The order of the low levels of BHe₂⁷⁺ (equilateral triangle, R = 0.8 bohr)

Two electrons move in the continuum around fixed nuclei: B, He(1) and He(2) form an equilateral triangle of side R, where R = 0.8. In atomic units Ĥ = h₁ + h₂ + 1/r₁₂, with h = −∇²/2 − 5/r_B − 2/r_He(1) − 2/r_He(2). Energies omit the nuclear repulsion, 4/0.8 + 2·10/0.8 = 30. The point group is C2v, with B at (0, 0, 0.31), He(1) at (0, 0.40, −0.38) and He(2) at (0, −0.40, −0.38). Levels are numbered 1¹A₁, 2¹A₁, … in each sector. How much of their order can be proved?

Bounds are rounded outwards (lower ones down, upper ones up). Gaps come from the printed numbers.

The states of h below −1.86 are counted by the eigenvalues above 1 of its Birman–Schwinger kernel. Expanding that in 1950 Sturmians, with a bound on the rest, shows that eigenvalue number 31 is at most 0.963, so there are only 30: 13×a₁ + 7×b₂ + 7×b₁ + 3×a₂. Gaussian orbitals |i⟩ approximate those, and 2×b₂ + 4×a₁ + 2×b₁ + a₂ more allow for correlation. Bounds on their residuals prove h ≥ Σ eᵢ|i⟩⟨i| − 1.86(1 − P), where P projects on all 39. These are the main ones used below, with their radius about the centre of charge, their mean inverse distance from each kind of centre (which shows where they sit) and their e:

orbital | √⟨r²⟩ | ⟨1/r_B⟩ | ⟨1/r_He(1)⟩ | e
1a₁ | 0.441 | 4.91 | 1.32 | −17.631
2a₁ | 0.687 | 1.71 | 2.07 | −10.116
1b₂ | 0.793 | 1.41 | 1.72 | −8.306
1b₁ | 0.861 | 1.47 | 1.14 | −7.208
3a₁ | 1.2 | 1.44 | 0.84 | −6.163
2b₂ | 1.1 | 1.16 | 1.18 | −4.993
4a₁ | 1.2 | 1.07 | 1.09 | −4.801
2b₁ | 1.3 | 0.95 | 0.91 | −4.361
5a₁ | 1.5 | 0.86 | 0.86 | −4.287

Without repulsion a configuration has its bare energy, the sum of its e. A state with an electron outside P is only known to lie above −17.631 − 1.86 = −19.491, a ceiling on every bound from these orbitals. Bazley's projection restores part of the repulsion: by Cauchy–Schwarz, 1/r₁₂ is at least the operator that is (Q r₁₂ Q)⁻¹ on a set Q of configurations and 0 elsewhere, so that replacement lowers every level. Here Q holds all 1521 products, and the true Ĥ in the same space gives upper bounds (25 s). Each gap is relative to the level's distance below the one-electron ion at −17.623.

level | leading configuration (uncertified) | its bare energy | lower | upper | gap
1¹A₁ | (1a₁)² 98% | −17.631 − 17.631 = −35.262 | −32.612 | −32.339 | 1.9%
1³A₁ | 1a₁ 2a₁ over 99% | −17.631 − 10.116 = −27.747 | −26.499 | −26.467 | 0.36%
2¹A₁ | 1a₁ 2a₁ 98% | −17.631 − 10.116 = −27.747 | −26.186 | −26.060 | 1.5%
1³B₂ | 1a₁ 1b₂ 99% | −17.631 − 8.306 = −25.937 | −24.711 | −24.677 | 0.48%
1¹B₂ | 1a₁ 1b₂ 98% | −17.631 − 8.306 = −25.937 | −24.570 | −24.500 | 1.0%
1³B₁ | 1a₁ 1b₁ 98% | −17.631 − 7.208 = −24.839 | −23.604 | −23.571 | 0.55%
1¹B₁ | 1a₁ 1b₁ 97% | −17.631 − 7.208 = −24.839 | −23.457 | −23.386 | 1.2%
2³A₁ | 1a₁ 3a₁ 98% | −17.631 − 6.163 = −23.794 | −22.722 | −22.694 | 0.55%
3¹A₁ | 1a₁ 3a₁ 96% | −17.631 − 6.163 = −23.794 | −22.584 | −22.506 | 1.6%
2³B₂ | 1a₁ 2b₂ 98% | −17.631 − 4.993 = −22.624 | −21.628 | −21.571 | 1.4%
2¹B₂ | 1a₁ 2b₂ 96% | −17.631 − 4.993 = −22.624 | −21.586 | −21.502 | 2.2%
3³A₁ | 1a₁ 4a₁ 94% | −17.631 − 4.801 = −22.432 | −21.578 | −21.539 | 1.0%
4¹A₁ | 1a₁ 4a₁ 93% | −17.631 − 4.801 = −22.432 | −21.510 | −21.430 | 2.1%
4³A₁ | 1a₁ 5a₁ 94% | −17.631 − 4.287 = −21.918 | −21.149 | −21.117 | 0.92%
2³B₁ | 1a₁ 2b₁ 97% | −17.631 − 4.361 = −21.992 | −21.144 | −21.106 | 1.1%
5¹A₁ | 1a₁ 5a₁ 95% | −17.631 − 4.287 = −21.918 | −21.127 | −21.081 | 1.3%
2¹B₁ | 1a₁ 2b₁ 96% | −17.631 − 4.361 = −21.992 | −21.118 | −21.066 | 1.5%

The same calculation puts every other level at −21.015 or above, so exactly 9·1 + 8·3 = 33 states lie lower, counting each level's spin and spatial degeneracy. The proved order is 1¹A₁ < 1³A₁ < 2¹A₁ < 1³B₂ < 1¹B₂ < 1³B₁ < 1¹B₁ < 2³A₁ < 3¹A₁ < {2³B₂, 2¹B₂, 3³A₁, 4¹A₁} < {4³A₁, 2³B₁, 5¹A₁, 2¹B₁}, with chains of overlapping enclosures in braces. Within braces, 2³B₂ and 3³A₁ lie below 4¹A₁.

Separate Temple–Lehmann bounds with correlated Gaussians narrow 1¹A₁ to [−32.3522870, −32.3522703], 1³A₁ to [−26.469164, −26.469041], 2¹A₁ to [−26.07095, −26.07056] and 1³B₂ to [−24.679940, −24.679734].

Where one configuration makes up at least half of both a triplet and a singlet of the same symmetry, the best of these enclosures test Hund's rule. The means are those of the pure configuration in each spin:

configuration | levels | ⟨r₁₂⟩ | ⟨1/r₁₂⟩ | singlet − triplet | lower level
1a₁ 2a₁ | 1³A₁, 2¹A₁ | 0.886, 0.796 | 1.29, 1.72 | [0.398091, 0.398604] | triplet
1a₁ 1b₂ | 1³B₂, 1¹B₂ | 0.906, 0.837 | 1.28, 1.51 | [0.109734, 0.179940] | triplet
1a₁ 1b₁ | 1³B₁, 1¹B₁ | 0.908, 0.837 | 1.30, 1.55 | [0.114, 0.218] | triplet
1a₁ 3a₁ | 2³A₁, 3¹A₁ | 1.05, 1.02 | 1.13, 1.38 | [0.110, 0.216] | triplet
1a₁ 2b₂ | 2³B₂, 2¹B₂ | 1.11, 1.09 | 1.08, 1.18 | [−0.015, 0.126] | undecided
1a₁ 4a₁ | 3³A₁, 4¹A₁ | 1.33, 1.31 | 0.937, 1.06 | [0.029, 0.148] | triplet
1a₁ 5a₁ | 4³A₁, 5¹A₁ | 1.51, 1.50 | 0.797, 0.847 | [−0.010, 0.068] | undecided
1a₁ 2b₁ | 2³B₁, 2¹B₁ | 1.32, 1.31 | 0.910, 0.962 | [−0.012, 0.078] | undecided